The ⁴F terms of g⁷ with Coulomb repulsion in a trap: a test of Hund's first rule by pair counting

Seven electrons occupy the 18 states of one l = 4 shell, without spin–orbit coupling. With n_λ the number of pairs of orbital angular momentum λ,
H = 100 n₀ + 37 n₁ + 25 n₂ − 2 n₃ − 5 n₄ − 21 n₅ − 14 n₆ − 21 n₇ + 26 n₈,
scaled and rounded from Coulomb repulsion between nodeless oscillator orbitals, less its monopole part. Bound E, the lowest of the 25 ⁴F terms, and compare it with the term that Hund's rules pick.

Bounds are rounded outwards (lower ones down, upper ones up), the certificate's collected terms down, and the distance to Hund's term up. Gaps and percentages come from the printed numbers.

Hund's term ⁸K occurs once and contains the determinant with m = 4, 3, 2, 1, 0, −1, −2 up. That has n₁ = 5/3, n₃ = 35/9, n₅ = 55/9 and n₇ = 28/3, so E(⁸K) ≈ −270.44.

Minimizing ⟨H⟩ over mean n_λ ≥ 0, under conditions that every state obeys, bounds E from below. Of the 21 pairs, spin 3/2 makes Y = n₁ + n₃ + n₅ + n₇ = S(S + 1)/2 + 3·7·5/8 = 15 triplets. L = 3 fixes X = 2 n₁ + 6 n₂ + 12 n₃ + 20 n₄ + 30 n₅ + 42 n₆ + 56 n₇ + 72 n₈ at 12 + 7·5·20 = 712. So E ≥ −399.0, at n₅ = 190/13, n₆ = 6 and n₇ = 5/13. The squares of the charge and spin multipoles of rank k ≤ 8 can't be negative: G_k = 7 + 2 Σ R_k n_λ ≥ 0 and G′_k = 21 + 2 (Σ_(λ odd) − 3 Σ_(λ even)) R_k n_λ ≥ 0, with the 6j symbol R_k = 9(−1)^λ{4 4 λ; 4 4 k}. With v particles unpaired (the seniority), the quasi-spin Casimir gives n₀ = (7 − v)(13 − v)/36. The levels divide into 2 with v = 3, 6 with v = 5 and 17 with v = 7, so n₀ ≤ 10/9.

Each step imposes the violated condition that raises the bound most. Bounds come from the unrounded minima.
1. G₂ = 7 + (1540 n₀ + 1309 n₁ + 883 n₂ + 334 n₃ − 230 n₄ − 665 n₅ − 791 n₆ − 392 n₇ + 784 n₈)/770 is −12.0 there. Imposing G₂ ≥ 0 gives E ≥ −273.5, at n₃ ≈ 3.766, n₄ = 6, n₅ ≈ 3.165 and n₇ ≈ 8.069. In its place, G₆ (which was −2.8) would give −371.4 and G′₅ (which was −2.9) would give −393.1.
2. G₄ = 7 + (2002 n₀ + 1001 n₁ − 299 n₂ − 949 n₃ − 467 n₄ + 581 n₅ + 721 n₆ − 784 n₇ + 196 n₈)/1001 is −3.85 there. Imposing G₄ ≥ 0 gives E ≥ −255.0, at n₂ ≈ 1.87, n₃ ≈ 1.78, n₄ ≈ 4.13, n₅ = 287/52 and n₇ ≈ 7.70. In its place, G′₃ (which was −0.40) would give −273.2.
Now all 16 hold. For a certificate, subtract the conditions with rounded multipliers, collect terms, and give all 21 pairs the lowest coefficient:
H ≥ H − 20 G₂ − 4.8 G₄ + 9.5 (Y − 15) + 0.021 (X − 712)
≥ −331.052 + 50.400 n₀ + 7.742 n₁ + 3.624 n₂ + 3.627 n₃ + 3.633 n₄ + 3.616 n₅ + 3.970 n₆ + 3.617 n₇ + 6.208 n₈
≥ −331.052 + 21·3.616 ≥ −255.2. The unrounded certificate, which isn't printed, proves the stronger −255.0.

The best ⁴F vector in 287 determinants, with n_λ ≈ 0.11, 1.34, 0.76, 2.95, 1.94, 3.98, 3.17, 6.72, 0.02, gives E ≤ −204.5. Its excess of 50.7 over −255.2 comes from the certificate's terms (multiplier times value in the unrounded state), led by 20·0.976 for G₂ (39%), 4.8·3.97 for G₄ (38%), 4.126·1.34 for n₁ (11%), 46.784·0.111 for n₀ (10%) and 0.354·3.17 for n₆ (2%). The linear program (4 ms) leaves a gap of 77% of 66.0, that vector's distance to ⁸K. For O cubic in the fermion operators, O†O + OO† ≥ 0 has no three-body part. These T1 and T2 conditions (0.1 s) raise the bound to −226.6 (gap 33%).
So 43.8 ≤ E − E(⁸K) ≤ 66.0, with the lower bound from the run with T1 and T2, whose own certificate isn't printed. The ⁴F terms obey Hund's first rule, as is proved from step 2 on.

Lower and upper bounds on the lowest term of each of these types, measured from ⁸K:
term | how many | linear program | + T1, T2 | at most
⁴S | 2 | 15.6 | 50.9 | 107.9
⁴P | 13 | 15.6 | 49.0 | 74.2
⁴D | 16 | 15.5 | 46.4 | 76.7
⁴F | 25 | 15.4 | 43.8 | 66.0
⁴G | 25 | 15.2 | 41.2 | 70.1
⁴H | 30 | 15.0 | 38.8 | 68.7
⁴I | 27 | 14.7 | 37.2 | 68.8
⁴K | 28 | 14.4 | 37.1 | 68.5
⁴L | 23 | 14.1 | 37.4 | 75.4